Cutting a C₂₄H₁₆ hydrocarbon with five hexagons into fragments: lower bounds in the Hubbard model

The molecule is C₂₄H₁₆, with the SMILES c1ccc(-c2ccc3ccc4cc5ccccc5cc4c3c2)cc1. Its 24 carbons, numbered in that order, have one π orbital each, and the 28 bonds are 1–2–…–22, 23–24, 1–24, 4–23, 5–22, 8–21, 11–20 and 13–18. The Hamiltonian is H = −t Σ hᵢⱼ + U Σ nᵢ↑nᵢ↓, where hᵢⱼ = Σσ (c†ᵢσ cⱼσ + h.c.) hops along a bond. Here t = 1 and U = 12, so energies are in units of t.

We bound E₀, the lowest energy of this finite lattice model with 24 π electrons, using interacting pieces of at most six atoms.

Bounds are rounded outwards (lower ones down, upper ones up). Gaps and percentages come from the printed numbers.

From above, the best determinant found, which breaks spin symmetry with |n↑ − n↓| up to 0.97, gives −4.621 and a matrix-product state of bond dimension 300 gives E₀ ≤ −6.060, with a hopping energy of −11.8. For a lower bound, put xᵢ = nᵢ − 1 and qᵢ = xᵢ²/2. Since Σxᵢ = 0, the on-site terms equal 12Σqᵢ. If H is cut into pieces, E₀ is at least the sum of their lowest eigenvalues, each taken over all electron numbers N and spins S (Anderson's bound).

Start with the stars (an atom and its neighbours). Each term is shared equally among those of the 24 pieces that contain it. Like pieces share a row.

piece | how many | N, S | energy ≥
−(1/2)(h₁₂ + h₂₃) + 4(q₁ + q₂ + q₃) | 5 | 3, 1/2 | −0.35386
−(1/2)(h₂₃ + h₃₄) + 4(q₂ + q₃) + 3q₄ | 8 | 3, 1/2 | −0.37727
−(1/2)(h₃₄ + h₄₅ + h₄,₂₃) + 4(q₃ + q₂₃) + 3(q₄ + q₅) | 6 | 4, 1 | −0.55160
−(1/2)(h₅,₂₂ + h₂₁,₂₂) + 3(q₅ + q₂₁) + 4q₂₂ | 3 | 3, 1/2 | −0.39972
−(1/2)(h₈,₂₁ + h₂₀,₂₁ + h₂₁,₂₂) + 3(q₈ + q₂₀ + q₂₁) + 4q₂₂ | 2 | 4, 1 | −0.57689

So E₀ ≥ −5×0.35386 − 8×0.37727 − 6×0.55160 − 3×0.39972 − 2×0.57689 = −10.45000. The pieces' ground states disagree: ⟨h₃₄⟩ is 0.63 in {3, 4, 5, 23} but 0.79 in {2, 3, 4} (the symmetry-averaged trial state has 0.44), and ⟨q₂₀⟩ is 0.026 in {18, 19, 20} but 0.071 in {11, 19, 20, 21} (the trial state has 0.024). Moving a little of a term to the piece where it contributes the higher energy raises the sum.

The next table tunes the shares, then adds a free-electron piece that spans the whole graph (its minimum is −Σ|one-electron levels|), and then lets overlapping pieces trade terms Sᵢ·Sⱼ, xᵢxⱼ and longer hops that cancel in the sum. A linking piece is a bond that those rings miss, with its neighbours if that makes at most six.

pieces | how many | atoms in each | equal | tuned | free piece | trades | gap/hopping energy | seconds
bonds | 28 | 2 | −19.42 | −19.22 | −18.98 | −18.98 | 109% | 4.2
stars | 24 | 3–4 | −10.45 | −7.59 | −7.59 | −7.54 | 13% | 13
connected triples | 40 | 3 | −11.65 | −9.13 | −9.13 | −9.11 | 26% | 17
hexagons with linking pieces | 6 | 6 | −8.31 | −7.70 | −7.70 | −7.64 | 13% | 39
connected sets of four | 65 | 4 | −11.02 | −7.27 | −7.27 | −6.99 | 7.9% | 180
bonds with all their neighbours | 28 | 4–6 | −9.75 | −6.87 | −6.87 | −6.68 | 5.3% | 94

For the bonds with all their neighbours, the three steps remove 78%, 0% and 5% of the equal shares' gap. The stars end above the hexagons with linking pieces, although the latter have up to six atoms.

Here is a whole certificate on the hexagons with linking pieces, with the shares from the column “tuned” rounded. A piece's slack is its mean in the trial state less its bound.

piece | copies | N, S | energy ≥ | slack
−(h₁₂ + h₁,₂₄ + h₂₃ + h₂₃,₂₄) − 0.5(h₃₄ + h₄,₂₃) + 12(q₁ + q₂ + q₂₄) + 11.3(q₃ + q₂₃) − 0.3q₄ | 1 | 6, 0 | −1.208 | 0.020
−0.5(h₃₄ + h₄,₂₃) − h₄₅ − 0.6h₅₆ − 0.4h₅,₂₂ + 0.7(q₃ + q₂₃) + 12.3q₄ + 12.2q₅ + 1.5q₆ − 0.1q₂₂ | 1 | 5, 1/2 or 7, 1/2 | −0.681 | 0.145
−0.4(h₅₆ + h₈,₂₁) − 0.6h₅,₂₂ − (h₆₇ + h₇₈ + h₂₁,₂₂) − 0.2q₅ + 10.5q₆ + 12q₇ + 5.7q₈ + 4.9q₂₁ + 12.1q₂₂ | 1 | 6, 0 | −1.287 | 0.250
−(h₈₉ + h₉,₁₀ + h₁₀,₁₁ + h₂₀,₂₁) − 0.6h₈,₂₁ − 0.7h₁₁,₂₀ + 6.3q₈ + 12(q₉ + q₁₀) + 6.9q₁₁ + 8.8q₂₀ + 7.1q₂₁ | 1 | 6, 0 | −1.566 | 0.589
−(h₁₁,₁₂ + h₁₂,₁₃ + h₁₈,₁₉ + h₁₉,₂₀) − 0.3h₁₁,₂₀ − 0.4h₁₃,₁₈ + 5.1q₁₁ + 12(q₁₂ + q₁₉) + 5.2q₁₃ + 5.3q₁₈ + 3.2q₂₀ | 1 | 6, 0 | −1.515 | 0.403
−(h₁₃,₁₄ + h₁₄,₁₅ + h₁₅,₁₆ + h₁₆,₁₇ + h₁₇,₁₈) − 0.6h₁₃,₁₈ + 6.8q₁₃ + 12(q₁₄ + q₁₅ + q₁₆ + q₁₇) + 6.7q₁₈ | 1 | 6, 0 | −1.465 | 0.255

So E₀ ≥ −1.208 − 0.681 − 1.287 − 1.566 − 1.515 − 1.465 = −7.722. The slacks add up to 1.662, which is this certificate's gap, and 35% of that lies in the piece on {8, 9, 10, 11, 20, 21}. The best entry in the table of all the cuts gives −6.68 ≤ E₀ ≤ −6.060.